A quantum dot of 18 unit cubes in four layers

Layer 1:
· · · · ·
· · · A ·
· · · B ·
· · · · ·

Layer 2:
· C · · ·
· D E F ·
G H I J ·
K L · · ·

Layer 3:
· · M · ·
· N O · ·
· · · P Q
· · · · ·

Layer 4:
· · · · ·
· · R · ·
· · · · ·
· · · · ·

Layers are stacked along z, with x to the right and y up the page. Bound the lowest eigenvalue λ of the continuum −∇² in the union of A to R, with ψ = 0 on its surface. How much does λ rise when one cube is removed?

Bounds, including those on each rise, are rounded outwards (lower ones down, upper ones up). Gaps and rises come from the printed bounds.

Enlarging the dot lowers λ, so the enclosing 5×4×4 box gives λ ≥ π²(1/25 + 1/16 + 1/16) ≥ 1.628. The ball of the same volume 18, with a radius just under 1.6258, lies lower too (Faber–Krahn), so λ ≥ π²/1.6258² ≥ 3.733. Along a wall-to-wall chord of length ℓ, the kinetic energy is at least π²/ℓ² per unit probability. Summed over the axis-parallel chords through a point, 1/ℓ² is 1/16 + 1/9 + 1/4 = 61/144 in D and J; 1/9 + 1/9 + 1/4 = 17/36 in E; 1/9 + 1/4 + 1/4 = 11/18 in F and O; 1/16 + 1/16 + 1 = 9/8 in H; 1/16 + 1/4 + 1 = 21/16 in G, I and L; 1/9 + 1/4 + 1 = 49/36 in B and P; and no less in A, C, K, M, N, Q and R. So λ ≥ 61π²/144 ≥ 4.180.

A plane section, which costs at least its own lowest level (certified separately), can replace two of the chords. Each cube then pays for its section and for the chord normal to it.

normal | sections and their lower bounds | a cheapest cube | λ ≥
x | ABFJP 4.69; EIMOR 7.68; CDHLN 8.03; GK 12.33; Q 19.73 | J: 4.69 + π²/16 | 5.30
y | ADEFNOR 4.45; BGHIJPQ 7.61; KL 12.33; C, M 19.73 | D: 4.45 + π²/16 | 5.06
z | CDEFGHIJKL 3.09; MNO 9.58; AB, PQ 12.33; R 19.73 | E: 3.09 + π²/9 | 4.18

The inscribed 3×2×1 box DEFHIJ gives λ ≤ 49π²/36 ≤ 13.44. A better trial state mixes the normalized ground states of four boxes, each extended by zero: u₁ on DEFHIJ (3×2×1, level 13.44), u₂ on ABFJ (1×2×2, level 14.81), u₃ on DENO (2×1×2, level 14.81) and u₄ on CDHL (1×4×1, level 20.36). Where they overlap, (∫uᵢuⱼ, ∫∇uᵢ·∇uⱼ) is (0.214, 1.30) for u₁u₂; (0.291, 1.77) for u₁u₃; (0.303, 3.53) for u₁u₄; (0.208, 1.16) for u₃u₄. These are rounded to the safe side, and ψ = 10u₁ + 4u₂ + 6u₃ + u₄ has ∫ψ² ≥ 213.596 and ∫|∇ψ|² ≤ 2535.4, so λ ≤ 11.88.

Hersch's method gives each shared face its own number p, and adds p∫ψ² over that face to the energy on one side and −p∫ψ² on the other, which changes nothing in total. Each cube then separates into intervals with these Robin coefficients at their ends (∞ at walls), and λ is at least the lowest cube's level. The table gives each interval's two coefficients and its ground state, with rounded constants and coordinates measured within the cube, and adds up the exact levels, each rounded down.

cube | x ends: ground state | y | z | level ≥
A | (∞, ∞): sin(πx) | (0.3, ∞): sin(1.74(1−y)) | (∞, −2): sinh(1.92z) | 9.86 + 3.03 − 3.67 = 9.22
B | (∞, ∞): sin(πx) | (∞, −0.3): sin(1.35y) | (∞, −1.7): sinh(1.55z) | 9.86 + 1.82 − 2.42 = 9.26
C | (∞, ∞): sin(πx) | (−3.2, ∞): sinh(3.19(1−y)) | (∞, ∞): sin(πz) | 9.86 − 10.18 + 9.86 = 9.54
D | (∞, −0.3): sin(1.35x) | (1.3, 3.2): sin(1.72(1−y) + 0.49) | (∞, 1.2): sin(2.09z) | 1.82 + 2.96 + 4.37 = 9.15
E | (0.3, 0.3): cos(0.756x − 0.38) | (1.1, ∞): sin(2.06(1−y)) | (∞, 1.2): sin(2.09z) | 0.57 + 4.24 + 4.37 = 9.18
F | (−0.3, ∞): sin(1.35(1−x)) | (−0.2, ∞): sin(1.43(1−y)) | (2, ∞): sin(2.29(1−z)) | 1.82 + 2.05 + 5.23 = 9.10
G | (∞, −2.3): sinh(2.25x) | (1.4, ∞): sin(2.15(1−y)) | (∞, ∞): sin(πz) | −5.06 + 4.61 + 9.86 = 9.41
H | (2.3, −0.3): sin(0.877x + 0.36) | (2.2, −1.3): sinh(1.24y + 0.64) | (∞, ∞): sin(πz) | 0.76 − 1.54 + 9.86 = 9.08
I | (0.3, −0.5): cosh(0.612x + 0.54) | (∞, −1.1): sinh(0.553y) | (∞, ∞): sin(πz) | −0.38 − 0.31 + 9.86 = 9.17
J | (0.5, ∞): sin(1.84(1−x)) | (∞, 0.2): sin(1.69y) | (1.7, 2.6): cos(1.75z − 0.77) | 3.37 + 2.85 + 3.06 = 9.28
K | (∞, −0.8): sin(0.759x) | (∞, −1.4): sinh(1.14y) | (∞, ∞): sin(πz) | 0.57 − 1.31 + 9.86 = 9.12
L | (0.8, ∞): sin(1.96(1−x)) | (∞, −2.2): sinh(2.14y) | (∞, ∞): sin(πz) | 3.83 − 4.58 + 9.86 = 9.11
M | (∞, ∞): sin(πx) | (−3.2, ∞): sinh(3.19(1−y)) | (∞, ∞): sin(πz) | 9.86 − 10.18 + 9.86 = 9.54
N | (∞, −1): x | (∞, ∞): sin(πy) | (−1.2, ∞): sinh(0.790(1−z)) | 9.86 − 0.63 = 9.23
O | (1, ∞): sin(2.03(1−x)) | (∞, 3.2): sin(2.48y) | (−1.2, 3.2): sinh(1.07(1−z) + 0.35) | 4.11 + 6.15 − 1.14 = 9.12
P | (∞, 3.2): sin(2.48x) | (∞, ∞): sin(πy) | (−2.6, ∞): sinh(2.57(1−z)) | 6.15 + 9.86 − 6.61 = 9.40
Q | (−3.2, ∞): sinh(3.19(1−x)) | (∞, ∞): sin(πy) | (∞, ∞): sin(πz) | −10.18 + 9.86 + 9.86 = 9.54
R | (∞, ∞): sin(πx) | (∞, ∞): sin(πy) | (−3.2, ∞): sinh(3.19(1−z)) | 9.86 + 9.86 − 10.18 = 9.54

Hence λ ≥ 9.08, set by H, which beats the planes' 5.30. Subdividing tightens this. Each row below uses the optimal p on its grid for the lower bound, and Rayleigh–Ritz with piecewise triquadratic functions for the upper one. Graded parts grow as 1:3:5 from both ends.

parts per side | numbers p | functions | lower | upper | gap/upper | time
1 | 22 | 45 | 9.20 | 10.92 | 16% | 20 ms
2 equal | 304 | 699 | 9.70 | 10.70 | 9.3% | 70 ms
4 equal | 2944 | 7287 | 10.12 | 10.60 | 4.5% | 0.8 s
4 graded | 2944 | 7287 | 10.24 | 10.57 | 3.1% | 0.9 s
6 graded | 10512 | 26675 | 10.38 | 10.55 | 1.6% | 6.6 s

Removing a cube can only raise λ. The same method encloses the new level, here for seven of the cubes, favouring the well-occupied ones, beside the (uncertified) probability that each held before. Rises are measured from [10.38, 10.55].

removed | probability | lower | upper | rise
B | 1.7% | 10.49 | 10.81 | at most 4.2%
D, which cuts off C | 15% | 11.14 | 11.46 | 5.5% to 11%
E | 29% | 13.31 | 13.57 | 26% to 31%
I | 12% | 12.21 | 12.57 | 15% to 22%
J, which cuts off PQ | 11% | 10.83 | 11.16 | 2.6% to 7.6%
N | 4.5% | 10.85 | 11.16 | 2.8% to 7.6%
O, which cuts off M and R | 8.1% | 11.20 | 11.45 | 6.1% to 11%